Eight spin-½ electrons on Haldane's sphere at 2l = 12 with V₀, V₁, V₂ and V₃ repulsion, total spin 0

N = 8 spin-½ electrons share the 13 orbitals of one Landau level on a sphere, a finite shell with l = 6. That is the value 2l = 2 N − 4 of the Haldane–Rezayi ν = 1/2 state. With n_m the number of pairs of angular momentum 2l − m (spin triplets for odd m, singlets otherwise), and Haldane's pseudopotentials V_m as coefficients,
H = n₀ + 0.6 n₁ + 0.4 n₂ + 0.2 n₃.
Bound the lowest energy E with total spin S = 0.

Bounds are rounded outwards (lower ones down, upper ones up), and the certificate's constant down. Gaps come from the printed numbers, and the shares of the excess are rounded to sum to 100%.

The 13 numbers n_m ≥ 0 sum to 28, of which S(S + 1)/2 + 3N(N − 2)/8 = 18 are triplets. Spread evenly over the pair states they give 7.732, the mean energy of all 143,143 states with S = S_z = 0. The best S = 0 vector in 21,773 occupation states (2 s) gives E ≤ 4.990. Gaps to the upper bound are given as shares of the 2.742 gained below that mean.

Minimizing ⟨H⟩ over mean n_m, under conditions that every state obeys, bounds E from below. The rank-k density multipole has the square G_k = 8 + 2 Σ R_k(m) n_m ≥ 0, where the 6j symbol in R_k(m) = 13(−1)^m{6 6 12−m; 6 6 k} makes it a polynomial in x = (12 − m)(13 − m)/84 − 1: R₁ = x, R₂ = (84 x² + x − 28)/55. The spin density gives G′_k = 24 + 2 (Σ_triplet − 3 Σ_singlet) R_k n_m ≥ 0.
With G₁ alone, the minimum 1.694 has n₃ = 144/17, n₄ = 10 and n₅ = 162/17, where R₁ ≈ 0.071, −0.143, −0.333 and G₁ = 0.
With G₁ and G₂ alone, the minimum 3.876 has n₁ = 84/13, n₄ = 10, n₅ = 70/9 and n₁₁ ≈ 3.76, where R₂ ≈ 0, −0.481, −0.345, 0.929 and G₁ = G₂ = 0.
With G₁, …, G₅ alone, the minimum 4.041 has n₁ ≈ 6.33, n₃ ≈ 1.22, n₄ = 10, n₅ ≈ 5.13 and n₉ ≈ 5.33, where R₅ ≈ −0.370, 0.263, −0.178, −0.377, 0.325 and G₁ = G₂ = G₅ = 0.
With G₁, …, G₆ alone, the minimum 4.054 has n₁ ≈ 4.53, n₃ ≈ 6.67, n₄ = 10, n₅ ≈ 1.09, n₇ ≈ 0.328, n₉ ≈ 1.55 and n₁₁ ≈ 3.83, where R₆ ≈ −0.204, −0.166, −0.331, 0.076, 0.172, −0.455, 0.500 and G₁ = G₂ = G₃ = G₅ = G₆ = 0.
Each row gives the bound, and the multipole that its minimum violates most (relative to its constant term), both from unrounded n_m.
conditions | E ≥ | gap | worst multipole | time
G_k, k ≤ 1 | 1.694 | 120% | G₂ = −17 | <1 ms
G_k, k ≤ 2 | 3.876 | 41% | G₅ = −11 | <1 ms
G_k, k ≤ 3 | 3.876 | 41% | G₅ = −11 | <1 ms
G_k, k ≤ 4 | 3.876 | 41% | G₅ = −11 | <1 ms
G_k, k ≤ 5 | 4.041 | 35% | G₆ = −5.7 | <1 ms
G_k, k ≤ 6 | 4.054 | 34% | G′₈ = −2.4 | 1 ms
all G_k, G′_k | 4.086 | 33% | all ≥ 0 | 4 ms

A rounded certificate for the full linear program subtracts
0.282 G₁ + 0.148 G₂ + 0.006 G₃ + 0.027 G₅ + 0.01 G₆ + 0.013 G′₈ + 0.04 (triplets − 18)
from H, leaving the constant −3.37600 and pair energies ≥ 0.26602. So E ≥ 28·0.26602 − 3.37600 ≥ 4.072. The best trial state's excess of 0.918 over that sits, by unrounded values, in G₂ (24%), G′₈ (21%), G₅ (13%), n₂ (10%), n₈ (10%) and G₆ (6%), with the other 16% in smaller terms. The unrounded certificate, which isn't printed, proves the stronger 4.086.

For cubic O, O†O + OO† has no three-body part, so it constrains the n_m too. Its positivity for O = a†a†a† (T1: 30 blocks up to 4×4, 50 ms) leaves the bound as it is. Adding O = a†a†a (T2: 36 blocks up to 13×13, 0.1 s) gives 4.653 (gap 12%). In all, 4.653 ≤ E ≤ 4.990, with the lower bound from the run with T2, whose own certificate isn't printed.

The mean n_m for m ≤ 9 at each optimum, and the structure factor from all the unrounded n_m (uncertified):
m | x | spread evenly | linear program | + T1, T2 | best trial
0 | 0.86 | 2.75 | 0 | 0.00 | 0.35
1 | 0.57 | 5.31 | 4.52 | 5.50 | 4.86
2 | 0.31 | 2.31 | 0 | 1.44 | 1.80
3 | 0.07 | 4.38 | 6.86 | 3.90 | 5.00
4 | −0.14 | 1.87 | 9.48 | 5.82 | 3.23
5 | −0.33 | 3.46 | 1.57 | 3.16 | 4.43
6 | −0.50 | 1.43 | 0 | 1.55 | 2.03
7 | −0.64 | 2.54 | 0.12 | 2.65 | 1.91
8 | −0.76 | 0.99 | 0 | 0.82 | 1.38
9 | −0.86 | 1.62 | 1.38 | 1.69 | 1.14
G_k/8 for k = 1, …, 12, linear program: 0, 0, 0, 2.60, 0, 0, 0.43, 1.31, 1.41, 0.94, 1.38, 0.19.
+ T1, T2: 0.00, 0.09, 0.76, 0.98, 0.42, 0.43, 0.79, 1.18, 1.17, 0.93, 0.88, 0.65.
Best trial: 0.00, 0.18, 0.78, 0.99, 0.55, 0.69, 0.83, 0.80, 0.79, 0.82, 0.95, 0.99.

The same conditions, spin by spin:
S | E ≥ | E ≤
0 | 4.653 | 4.990
1 | 4.669 | 5.005
2 | 4.701 | 5.024
3 | 4.754 | 5.053
4 | 4.992 | 5.072
The ground state must have S ≤ 3. A Zeeman term −B S_z forces S = 4 when B > 0.318.